Gap of a frustration-free condensate with 6 modes

N bosons with annihilators a, b, c, d, e, f have the Hamiltonian H/N, where H = B₁†B₁ + B₂†B₂ + B₃†B₃ + B₄†B₄ + B₅†B₅ + B₆†B₆ and
B₁ = ac − b²
B₂ = ae − bd
B₃ = af − d²
B₄ = be − cd
B₅ = bf − de
B₆ = cf − e²
Bound the least nonzero level Δ as N → ∞.

All bounds are rounded outwards (lower ones down, upper ones up). The percentage width comes from the printed bounds.

H is a sum of positive terms hᵢⱼ, one for each pair of particles. On monomials in the creation operators it acts by differentiation, and is an integer matrix. It conserves n(b) + 2n(c) + n(e) and n(b) + 2n(c) − n(d) − 2n(f). Two particles: H = [[1,−2], [−1,2]] on ac,b²; H = [[1,−1], [−1,1]] on ae,bd; H = [[1,−2], [−1,2]] on af,d²; H = [[1,−1], [−1,1]] on be,cd; H = [[1,−1], [−1,1]] on bf,de; H = [[1,−2], [−1,2]] on cf,e²; and H = 0 on any other pair. So a pair term has norm 3.

Upper bounds. A condensate φ on which every B vanishes has zero energy. Move one boson to an eigenvector of the weighted sum of ∇B∇Bᵀ/|φ|². That state is an eigenstate of H/N up to an error of order 1/√N, so each nonzero eigenvalue x is at least Δ. A search for condensates with low x gave these examples. By amplitudes a:b:c:d:e:f,
1:0:0:0:0:0 has [[0,0,0,0,0,0], [0,0,0,0,0,0], [0,0,1,0,0,0], [0,0,0,0,0,0], [0,0,0,0,1,0], [0,0,0,0,0,1]], x³(x − 1)³ = 0, so Δ ≤ 1.
0:0:1:0:0:0 has [[1,0,0,0,0,0], [0,0,0,0,0,0], [0,0,0,0,0,0], [0,0,0,1,0,0], [0,0,0,0,0,0], [0,0,0,0,0,1]], x³(x − 1)³ = 0, so Δ ≤ 1.
0:0:0:0:0:1 has [[1,0,0,0,0,0], [0,1,0,0,0,0], [0,0,1,0,0,0], [0,0,0,0,0,0], [0,0,0,0,0,0], [0,0,0,0,0,0]], x³(x − 1)³ = 0, so Δ ≤ 1.
1:1:1:0:0:0 has [[1,−2,1,0,0,0], [−2,4,−2,0,0,0], [1,−2,1,0,0,0], [0,0,0,2,−2,0], [0,0,0,−2,2,0], [0,0,0,0,0,3]]/3, x³(x − 1)(3x − 4)(x − 2) = 0, so Δ ≤ 1.
1:0:0:1:0:1 has [[1,0,0,−2,0,1], [0,2,0,0,−2,0], [0,0,3,0,0,0], [−2,0,0,4,0,−2], [0,−2,0,0,2,0], [1,0,0,−2,0,1]]/3, x³(x − 1)(3x − 4)(x − 2) = 0, so Δ ≤ 1.
0:0:1:0:1:1 has [[3,0,0,0,0,0], [0,2,0,−2,0,0], [0,0,1,0,−2,1], [0,−2,0,2,0,0], [0,0,−2,0,4,−2], [0,0,1,0,−2,1]]/3, x³(x − 1)(3x − 4)(x − 2) = 0, so Δ ≤ 1.

Lower bounds. H² sums products of pair terms that coincide (≥ 0), share one particle (T) or are disjoint (R ≥ 0). If T + tR ≥ κH for n particles and some fixed t, averaging over the n-subsets of N particles gives T + tR(n − 3)/(N − 3) ≥ κH(N − 2)/(n − 2). For large N the left side is at most H², so Δ ≥ κ/(n − 2). For n = 3, κ is the least generalized eigenvalue away from the zero mode. On the classes of connected states on which H acts, leaving out repeated spectra:
a²c,ab²: H = [[2,−2], [−2,2]], T = [[2,−2], [−2,2]], κ = 1
abc,b³: H = [[1,−6], [−1,6]], T = [[4,−24], [−4,24]], κ = 4
abe,acd,b²d: H = [[2,−1,−2], [−1,2,−2], [−1,−1,4]], T = [[3,0,−6], [0,2,−4], [−3,−2,10]], 3κ² − 10κ + 6 = 0, κ = (5 − √7)/3
acf,ae²,b²f,bde,cd²: H = [[3,−2,−2,0,−2], [−1,4,0,−1,0], [−1,0,4,−1,0], [0,−2,−2,3,−2], [−1,0,0,−1,4]], T = [[6,−8,−8,6,−8], [−4,10,4,−5,4], [−4,4,10,−5,4], [6,−10,−10,9,−10], [−4,4,4,−5,10]], (2κ − 3)²(κ² − 5κ + 2) = 0, κ = (5 − √17)/2
So Δ ≥ 0.438.
For n = 4, t = 1, κ is the least generalized eigenvalue away from the zero mode. On the classes of connected states on which H acts, leaving out repeated spectra:
a³c,a²b²: H = [[3,−2], [−3,2]], T + R = [[6,−4], [−6,4]], κ = 2
a²bc,ab³: H = [[2,−6], [−2,6]], T + R = [[10,−30], [−10,30]], κ = 5
a²be,a²cd,ab²d: H = [[3,−1,−2], [−1,3,−2], [−2,−2,4]], T + R = [[8,0,−8], [0,6,−6], [−8,−6,14]], 4κ² − 21κ + 24 = 0, κ = (21 − √57)/8
a²c²,ab²c,b⁴: H = [[4,−2,0], [−4,3,−12], [0,−1,12]], T + R = [[12,−8,24], [−16,20,−144], [4,−12,120]], κ² − 13κ + 28 = 0, κ = (13 − √57)/2
a²ce,ab²e,abcd,b³d: H = [[4,−2,−1,0], [−2,5,−1,−3], [−2,−2,3,−6], [0,−1,−1,9]], T + R = [[12,−10,−3,12], [−10,22,−1,−30], [−6,−2,12,−48], [4,−10,−8,66]], 11κ³ − 150κ² + 597κ − 714 = 0, κ = 2.307
a²cf,a²e²,ab²f,abde,acd²,b²d²: H = [[5,−2,−2,0,−2,0], [−1,6,0,−1,0,0], [−2,0,5,−1,0,−2], [0,−4,−2,4,−2,−4], [−2,0,0,−1,5,−2], [0,0,−1,−1,−1,8]], T + R = [[20,−16,−14,6,−14,8], [−8,28,4,−8,4,4], [−14,8,20,−5,8,−16], [12,−32,−10,20,−10,−32], [−14,8,8,−5,20,−16], [4,4,−8,−8,−8,52]], (5κ − 12)(3κ − 20)(13κ³ − 148κ² + 460κ − 396) = 0, κ = 1.455
abcf,abe²,acde,b³f,b²de,bcd²: H = [[4,−2,−1,−6,0,−2], [−1,6,−1,0,−2,0], [−1,−2,4,0,−2,−2], [−1,0,0,9,−1,0], [0,−2,−1,−3,7,−2], [−1,0,−1,0,−2,6]], T + R = [[16,−12,−2,−60,16,−12], [−6,30,−5,12,−20,8], [−2,−10,14,12,−8,−10], [−10,4,2,66,−14,4], [8,−20,−4,−42,46,−20], [−6,8,−5,12,−20,30]], (3κ − 11)(55κ⁴ − 1109κ³ + 7590κ² − 20604κ + 18264) = 0, κ = 1.758
So Δ ≥ 0.727.

Lower bounds on Δ as n grows. Knabe's version uses only the n-particle gap ε and the pair term's norm, and the other columns are κ/(n − 2):
n | largest matrix | gap ε of H ≥ | Knabe (ε − 3)/(n − 2) | t = 0 | t = 1 | t = 100 | seconds
3 | 5 | 3 | none | 0.438 | 0.438 | 0.438 | 0.1
4 | 6 | 4 | 1/2 | 0.658 | 0.727 | 0.840 | 0.2
5 | 9 | 4.942 | 0.647 | 0.732 | 0.804 | 0.868 | 0.4
7 | 18 | 6.841 | 0.7682 | 0.799 | 0.862 | 0.888 | 0.8
10 | 40 | 9.745 | 0.843 | 0.849 | 0.899 | 0.909 | 2

So 0.909 ≤ Δ ≤ 1, a width of 9.1% of the upper bound. A worst state (uncertified) at n = 10, t = 100 has mean composition 72.8:7.3:4.4:7.3:3.8:4.4%, against 100:0:0:0:0:0% for the nearest tied best condensate above.